How low can the lattice energy of rigid-ion GaMoN₃ be, over all crystal structures?

Ions are modelled as classical hard spheres with central point charges: Ga³⁺ of radius 0.6 Å, Mo⁶⁺ of radius 0.45 Å and N³⁻ of radius 1.45 Å. Two ions that don't overlap have the energy Z_i Z_j/r, with r in Å, so the unit is e²/(4πε₀ Å), about 14.4 eV. The radii only define a model, which needn't reproduce a real compound. Bound E₀, the infimum of the Ewald energy per formula unit over all periodic arrangements with the composition GaMoN₃, at any density and with any cell.

Bounds are rounded outwards (lower ones down, upper ones up), and the separate crystals' energies up. Gaps come from the printed bounds, as does the final percentage saved, which is rounded up.

Onsager spreads each charge over its ion's surface. By Newton's theorem no pair energy changes, and the total with the self-energies Z²/(2R) is a nonnegative field energy. So E₀ ≥ −(9/0.6 + 36/0.45 + 27/1.45)/2 ≈ −(15 + 80 + 18.6207)/2 ≥ −56.9. Shells of like sign may overlap, since that only lowers their repulsion. So the cations' shells can grow by δ if the anions' shrink by δ. The best δ solves 9/(0.6 + δ)² + 36/(0.45 + δ)² = 27/(1.45 − δ)², and δ = 0.61 gives E₀ ≥ −(9/1.21 + 36/1.06 + 27/0.84)/2 ≈ −(7.438 + 33.9623 + 32.1429)/2 ≥ −36.78.

The contact distances are Ga–Ga 1.2, Ga–Mo 1.05, Ga–N 2.05, Mo–Mo 0.9, Mo–N 1.9, N–N 2.9, and the radius ratios are 0.41 and 0.31. Each structure type (or its antitype) below has its free parameters tuned within a range and is shrunk until ions touch. Only the nearest shells are listed.
type | N around Ga | N around Mo | touching, to 0.5% | volume (Å³) | E, at most
ilmenite (c/a = 2.86) | 3 at 2.06, 3 at 2.09 | 3 at 1.90, 3 at 2.24 | Ga–N, Mo–N, N–N | 52.9 | −28.32
tilted perovskite (c/a = 2.65) | 3 at 2.05, 6 at 2.90 | 6 at 2.05, 6 at 3.90 | Ga–N, N–N | 59.1 | −28.18
cubic perovskite | 12 at 2.90, 24 at 5.02 | 6 at 2.05, 24 at 4.59 | N–N | 69.0 | −27.16
BaNiO₃ (c/a = 0.8) | 12 at 2.96–2.98, 15 at 5.11–5.12 | 6 at 2.05, 6 at 3.93 | N–N | 73.1 | −25.19
The first is R-3 (hexagonal axes) with a = 5.043 and c/a = 2.858, Mo at (0, 0, 0.354), Ga at (0, 0, 0.164), N at (0.332, −0.001, 0.251). Separate crystals, GaN (rock salt type, −7.669) + MoN₂ (ideal cristobalite type, −21.094), give −28.76, which is lower.
The ilmenite type lies 8.46 above the better smearing bound. No shells overlap in it, so all of that is field energy.

More generally, replace each pair energy by a smooth h_ij(r) that is no larger beyond contact. If the matrix of Fourier transforms ĥ_ij(k) is positive semidefinite, the sum of h over all pairs and self-pairs is a sum of squares over k, so E₀ ≥ −[h_GaGa(0) + h_MoMo(0) + 3h_NN(0)]/2. A semidefinite program takes h_ij as a Gaussian-smoothed pair energy plus a polynomial in r² times a Gaussian, and interval arithmetic verifies it. Its dual is the relaxed optimum, a set of neighbour shells (uncertified, and counted only above 0.02 neighbours) that no crystal need have. Gaps are relative to the best lattice energy found.
method | N touching Ga | N touching Mo | h_GaGa(0), h_MoMo(0), h_NN(0) | lower bound | gap | seconds (per Gaussian width)
ionic radii | – | – | 15.000, 80.000, 6.207 | −56.9 | 98% | –
shifted radii | – | – | 7.438, 33.962, 10.714 | −36.78 | 28% | –
degree 3 | 3.27 | 7.31 | 5.564, 24.549, 10.845 | −31.33 | 8.9% | 1.3
degree 7 | 3.18 | 6.51 | 5.562, 24.500, 10.296 | −30.48 | 6.0% | 2.4
degree 15 | 3.14 | 6.43 | 5.554, 24.477, 10.261 | −30.41 | 5.7% | 5.0
degree 23 | 3.15 | 6.43 | 5.554, 24.478, 10.259 | −30.41 | 5.7% | 8.1
So −30.41 ≤ E₀ ≤ −28.76.

nearest shells | relaxed optimum | ilmenite type
Ga around Ga | 5.97 at 3.62, 2.46 at 4.39 | 3 at 2.91, 1 at 4.73
Mo around Ga | 2.47 at 3.47, 7.54 at 5.65 | 1 at 2.74, 3 at 3.57
N around Ga | 3.15 at 2.05, 9.24 at 3.88 | 3 at 2.06, 3 at 2.09
Mo around Mo | 9.67 at 3.33, 3.31 at 4.05 | 3 at 2.97, 1 at 4.21
N around Mo | 6.43 at 1.90, 21.2 at 3.73 | 3 at 1.90, 3 at 2.24
N around N | 12.7 at 2.90, 10.6 at 4.37 | 12 or more at 2.90–2.96
Without the hard cores between like charges, the bound falls to −32.87, and the optimum has N–N pairs at 2.22.

So forming GaMoN₃ from the separate crystals above can save at most 5.8% of their lattice energy.